Blume–Capel model on the lattice of coupled ladders, with J₁, J₁′, J₂, J₃ and D

The infinite lattice of coupled ladders has sites (0,0), (3,0), repeated with periods (0,3) and (7,0), with metric R² = x² + y². Each site has a spin S = 0 or ±1, and H = Σ J SᵢSⱼ + Σ D Sᵢ², counting each pair once, with couplings labelled by symmetry class.

class | R² | example | pairs per site
1 | 9 | (0,0) to (0,3) | 1
1′ | 9 | (0,0) to (3,0) | 1/2
2 | 16 | (−4,0) to (0,0) | 1/2
3 | 18 | (0,0) to (3,3) | 1

Bound the ground-state energy per site, E₀, for (J₁, J₁′, J₂, J₃, D) = (3, 2, −1, 2, 2), (−3, −3, 1, 1, 1) and (3, 1, 1, 1, 1).

With spatial averages Q = ⟨S²⟩ and C = ⟨SᵢSⱼ⟩, the energy per site is E = J₁C₁ + (1/2)J₁′C₁′ + (1/2)J₂C₂ + J₃C₃ + DQ. An inequality that holds in every state of a small cluster can be averaged over all the cluster's symmetry images. That makes it a linear constraint on these moments in any configuration, periodic or not. Below, a, b, c, … are the values on a cluster's sites, in order, and brackets give the classes of their pairs. Each step adds a constraint that the last optimum violates, and minimizes E again. The steps were picked from a wider search, with the final certificate known.

For (3, 2, −1, 2, 2), E = 2Q + 3C₁ + C₁′ − (1/2)C₂ + 2C₃. Term by term, E ≥ −13/2 at the moments (Q, C₁, C₁′, C₂, C₃) = (0, −1, −1, 1, −1).
On the pair a (−4,0), b (0,0) [in class 2], the integer N = b−a has ⟨N⟩ = 0 and ⟨N²⟩ = 2Q − 2C₂, so N(N−1) ≥ 0 gives L₁ = Q − C₂ ≥ 0. It was −1 at the last optimum; now linear programming gives E ≥ −6 at (0, −1, −1, 0, −1).
On (0,0), (0,3) [in class 1], a² + b² + 2ab ≥ 0 in all 3² states, so L₂ = Q + C₁ ≥ 0. It was −1; now E ≥ −9/2 at (1, −1, −1, 1, −1).
On the right triangle a (0,0), b (3,0), c (0,3) [ac in class 1; ab in 1′; bc in 3], ab + ac + bc ≥ −1 in all 3³ states, so L₃ = 1 + C₁ + C₁′ + C₃ ≥ 0. It was −2; now E ≥ −5/2 at (1, −1, 1, 1, −1).
The certificate is E + 5/2 = (1/2)L₁ + (3/2)L₂ + L₃ + (1/2)(1 + C₁) + (1 + C₃), in which no term is negative. From above, a search of periodic cells suggests S = −1 where y ≡ 0 mod 2; otherwise S = +1 (4-site cell). Per cell SᵢSⱼ sums to −4 over 4, 2 over 2, 2 over 2 and −4 over 4 pairs, which matches the optimum, so E₀ = −5/2.
Relative to the ordering energy (a uniformly random configuration’s energy minus this one’s), 4/3 + 5/2 = 23/6, the gap went 104%, 91%, 52%, 0, and dropping one constraint reopens it to 39% (L₂) or 52% (L₃). Dropping just L₁ costs nothing. For general couplings the multipliers are −J₂/2 on L₁, (J₂ + 2D)/2 on L₂, J₁′/2 on L₃, (2J₁ − J₁′ − J₂ − 2D)/2 on (1 + C₁) and (2J₃ − J₁′)/2 on (1 + C₃). Varying J₁′ alone, the proof holds for 0 ≤ J₁′ ≤ 3.

For (−3, −3, 1, 1, 1), E = Q − 3C₁ − (3/2)C₁′ + (1/2)C₂ + C₃. With L₁ to L₃, E ≥ −6 at (0, 1, 1, −1, −1).
On (0,0), (3,0) [in class 1′], (a−b)(a−b−1) ≥ 0 gives L₄ = Q − C₁′ ≥ 0. It was −1; now E ≥ −5 at (1, 1, 1, −1, −1).
On the sites of L₃, (3a−b−2c)(3a−b−2c−1) ≥ 0 gives L₅ = 7Q − 6C₁ − 3C₁′ + 2C₃ ≥ 0. It was −4; now E ≥ −3 at (1, 1, 1, −1, 1).
The certificate is E + 3 = (1/2)L₅ + (5/2)(1 − Q) + (1/2)(1 + C₂). Take S = −1 where x ≡ 0, 3 mod 14; otherwise S = +1 (4-site cell). Per cell SᵢSⱼ sums to 4 over 4, 2 over 2, −2 over 2 and 4 over 4 pairs, which matches the optimum, so E₀ = −3.
Relative to the ordering energy, 2/3 + 3 = 11/3, the gap went 82%, 55%, 0, and dropping one constraint reopens it to 55% (L₅). The simpler choice of S = −1 where x ≡ 0 mod 7; otherwise S = +1 (2-site cell) has moments (1, 1, −1, −1, −1), so the certificate's nonzero term is L₅ = 2, and it lies (1/2)·2 = 1 above the lower bound.

For (3, 1, 1, 1, 1), E = Q + 3C₁ + (1/2)C₁′ + (1/2)C₂ + C₃. With L₁ to L₅, E ≥ −3 at (1, −1, 1, −1, −1).
The certificate is E + 3 = L₂ + (1/2)L₃ + (3/2)(1 + C₁) + (1/2)(1 + C₂) + (1/2)(1 + C₃). Take S = −1 where x + 7y ≡ 0, 3 mod 14; otherwise S = +1 (4-site cell). Per cell SᵢSⱼ sums to −4 over 4, 2 over 2, −2 over 2 and −4 over 4 pairs, which matches the optimum, so E₀ = −3.
Relative to the ordering energy, 2/3 + 3 = 11/3, dropping one constraint reopens the gap to 14% (L₂) or 27% (L₃). For general couplings the multipliers are D on L₂, J₁′/2 on L₃, (2J₁ − J₁′ − 2D)/2 on (1 + C₁), J₂/2 on (1 + C₂) and (2J₃ − J₁′)/2 on (1 + C₃). Varying J₃ alone, the proof holds for J₃ ≥ 1/2. Below 1/2 the structure is beaten by S = −1 where 2x + 7y ≡ 0, 13 mod 14; otherwise S = +1 (4-site cell), with moments (1, −1, −1, −1, 1).

The searches whose results were kept took 0.2 s.